Sturmian bounds for Li₄H₃¹⁴⁺ as a piece of the face-centred cubic lattice

Nuclei 1–7, of charges 1, 3, 3, 1, 3, 3, 1, are fixed at (0,1,1), (1,1,0), (1,1,2), (2,1,1), (3,0,1), (3,2,1) and (4,1,1), in units of 0.6/√2. An electron in ℝ³, at distances r₁, …, r₇ from them, has H = −½Δ − 1/r₁ − 3/r₂ − 3/r₃ − 1/r₄ − 3/r₅ − 3/r₆ − 1/r₇ in atomic units. We enclose its ground energy E.

Bounds are rounded outwards (lower ones down, upper ones up), and the ratios Mv/v up for E's lower bound and down for its upper one. Gaps and percentages of −E come from the printed bounds.

The point group D₂d makes the sites within {1,7} and {2,3,5,6} equivalent. The table gives the distances Rᵢⱼ, the potential of the other charges Zⱼ, and ⟨H⟩ (rounded up) in each nucleus's own 1s orbital. Distances, overlaps and matrices are shown rounded, but used unrounded.
site | to 1 | to 2 | to 3 | to 4 | to 5 | to 6 | to 7 | Σ Zⱼ/Rᵢⱼ | 1s energy
1 | 0 | 0.6 | 0.6 | 0.849 | 1.34 | 1.34 | 1.70 | 16.2 | −10.7
2 | 0.6 | 0 | 0.849 | 0.6 | 1.04 | 1.04 | 1.34 | 13.4 | −17.5
4 | 0.849 | 0.6 | 0.6 | 0 | 0.6 | 0.6 | 0.849 | 22.4 | −12.4
Site 2 gives E ≤ −17.5, and merging all 15 units of charge gives E ≥ −112.5.

In the inner product of −½Δ + k²/2, k/rᵢ = Σₙ Pᵢₙ/n, where Pᵢₙ projects on the n² Sturmians of shell n about site i (hydrogen orbitals, all with exponent k). So H ≥ −k²/2 exactly when K = Σ ZᵢPᵢₙ/n is at most k (Birman–Schwinger). Past shell N, replacing 1/n by 1/(N+1) raises K and gives a lower bound on E, while replacing it by 0 gives an upper bound. As Σₙ Pᵢₙ = 1, either leaves a finite matrix.

For N = 1, K ≤ 7.5 + ½Σ ZᵢPᵢ₁, and that sum's nonzero eigenvalues are those of Mᵢⱼ = S(Rᵢⱼ)Zⱼ, with the overlap S(R) = (1+kR)e^(−kR). For a positive v, the top one lies between the least and greatest (Mv)ᵢ/vᵢ (Collatz–Wielandt). At k = 9.1, S(0.6) = 0.027, S(0.849) = 0.0039, S(1.04) = 0.00082 and the rest are under 0.0005. Here are M, with its columns summed over equivalent sites, and a v:
M | 1,7 | 2,3,5,6 | 4 | v | Mv/v
1 | 1.000 | 0.165 | 0.004 | 1 | 1.170
2 | 0.028 | 3.016 | 0.027 | 1 | 3.072
4 | 0.008 | 0.330 | 1 | 1 | 1.338
So K ≤ 7.5 + 3.072/2 ≤ 9.1, and E ≥ −41.405.
For the upper bound, K ≥ Σ ZᵢPᵢ₁. At k = 4.2, S(0.6) = 0.283, S(0.849) = 0.129, S(1.04) = 0.068, S(1.34) = 0.024 and S(1.70) = 0.0065. Here are M, with its columns summed over equivalent sites, and a v:
M | 1,7 | 2,3,5,6 | 4 | v | Mv/v
1 | 1.007 | 1.841 | 0.129 | 1 | 4.948
2 | 0.307 | 3.797 | 0.283 | 2 | 4.233
4 | 0.259 | 3.399 | 1 | 2 | 4.527
So K reaches 4.233 ≥ 4.2, and E ≤ −8.82.

More shells, with k tuned, give these bounds in interval arithmetic. Only functions invariant under D₂d are needed, as the ground state is positive.
N | functions | tail 15/(N+1) | lower | upper | gap/(−E) | time
1 | 3 | 15/2 | −40.7 | −9.0 | 153% | 60 ms
2 | 9 | 5 | −25.7 | −13.6 | 58% | 50 ms
3 | 21 | 15/4 | −21.9 | −17.7 | 20% | 50 ms
4 | 40 | 3 | −21.2 | −19.8 | 6.7% | 50 ms
6 | 108 | 15/7 | −20.86 | −20.59 | 1.3% | 70 ms
8 | 226 | 5/3 | −20.80 | −20.69 | 0.53% | 0.2 s
12 | 670 | 15/13 | −20.773 | −20.737 | 0.17% | 1.0 s
16 | 1484 | 15/17 | −20.766 | −20.749 | 0.082% | 4.7 s
17 | 1759 | 5/6 | −20.765 | −20.751 | 0.067% | 7.2 s
From N = 8 to 17 the gap falls like N^−2.7. The upper bound passes site 2's −17.5 by N = 3. An uncertified Ritz calculation in 337 Gaussians gives −20.759.

A cut only misprices the weight beyond it. Here, uncertified, are the N = 17 trial state's weights ⟨Pᵢₙ⟩ in percent, the Gaussians' ⟨1/rᵢ⟩ = −∂E/∂Zᵢ, and the same derivative of the N = 2 lower bound.
site | n=1 | 2 | 3 | 4 | 5 | n>5 | ⟨1/rᵢ⟩ | at N=2
1 | 3.2 | 15.4 | 29.2 | 25.3 | 13.9 | 13.0 | 1.24 | 2.24
2 | 14.4 | 22.9 | 30.5 | 21.8 | 5.8 | 4.6 | 1.70 | 3.16
4 | 34.0 | 43.0 | 16.2 | 4.3 | 0.6 | 1.9 | 2.45 | 2.54
So ⟨−½Δ⟩ ≈ −20.76 + 2×1.24 + 12×1.70 + 2.45 ≈ 4.6. Cutting only some sites from 12 shells to 2 drops the lower bound from −20.78 to −23.78 for {2,3,5,6} (14% of −E), −21.31 for {1,7} (2.6%) and −20.81 for {4} (0.14%).

Changing the charge of {2,3,5,6}, at N = 12:
charge | E
0.75 | [−6.4593, −6.4570]
1.5 | [−10.9760, −10.9700]
2.25 | [−15.768, −15.752]
3 | [−20.773, −20.737]
3.75 | [−25.990, −25.913]
4.5 | [−31.46, −31.29]
E is concave in it, with slope −4⟨1/r₂⟩. So the chords from 3 to 2.25 and 3.75 prove 1.6 ≤ ⟨1/r₂⟩ ≤ 1.76.